Can the atom pp̄ bind an electron?

With rounded mass ratios and Coulomb forces alone, (p, p̄, e⁻) has masses 1840, 1840 and 1 and charges 1, −1 and −1. In the 3D continuum (ħ = 1),
H = p₁²/3680 + p₂²/3680 + p₃²/2 − 1/r₁₂ − 1/r₁₃ + 1/r₂₃.
E is the bottom of the spectrum at zero total momentum, with no exchange symmetry imposed.

Bounds within the proof are rounded outwards (lower ones down, upper ones up), with their coefficients rounded in the safe direction. The percentage comes from the printed numbers.

1. Splitting off the atom. The atom's reduced mass is at least 920, so its ground state φ lies at least 345 below its other states. Particle 3, at R from the atom's centre of mass, has a reduced mass M < 1 and feels W = 1/r₂₃ − 1/r₁₃. Write ψ = φ·f(R) + χ, with χ orthogonal to φ at each R. The energy above the atom is then χ's part, f's part and their cross term. Without the repulsion, particle 3's kinetic energy and attraction are at least the hydrogenic −M/2. So χ's part is at least 344.5‖χ‖².

2. The static potential. In φ, particles 1 and 2 form clouds e^(−3680r) and e^(−3680r) about the centre of mass, so W averages to zero.

3. The coupling. With t = r/R, R²/|R − r|² averages over directions to Σ t^(2ℓ)/(2ℓ + 1) for t < 1, and to Σ t^(−2ℓ−2)/(2ℓ + 1) for t > 1. The ℓ = 0 term is at most 1, and the rest integrate over ln r to Σ 1/(2ℓ(ℓ + 1)) = 1/2. A cloud e^(−2x) has the weight 4x³e^(−2x) ≤ 13.5e^(−3) < 0.68 per unit of ln r. So each term of W has a mean square below (1 + 0.68/2)/R², and, as their signs differ, ⟨W²⟩ < 2.68/R². Using up χ's margin, 2|⟨χ|W|φf⟩| ≤ 344.5‖χ‖² + 0.00778∫f²/R², since 2.68/344.5 ≤ 0.00778.

4. Hardy's inequality. The kinetic energy of f is at least ∫f²/(8R²), and 0.00778 < 1/8. So no state lies below the atom, while spreading f out approaches it.

Result: E is exactly the atom's energy, −1840·1840/(2·3680) = −460, so nothing binds. The proof uses 6.2% of Hardy's term. It would still work for a third particle of mass 15, as 2.68/(345 − 15/2) ≤ 1/(8·15).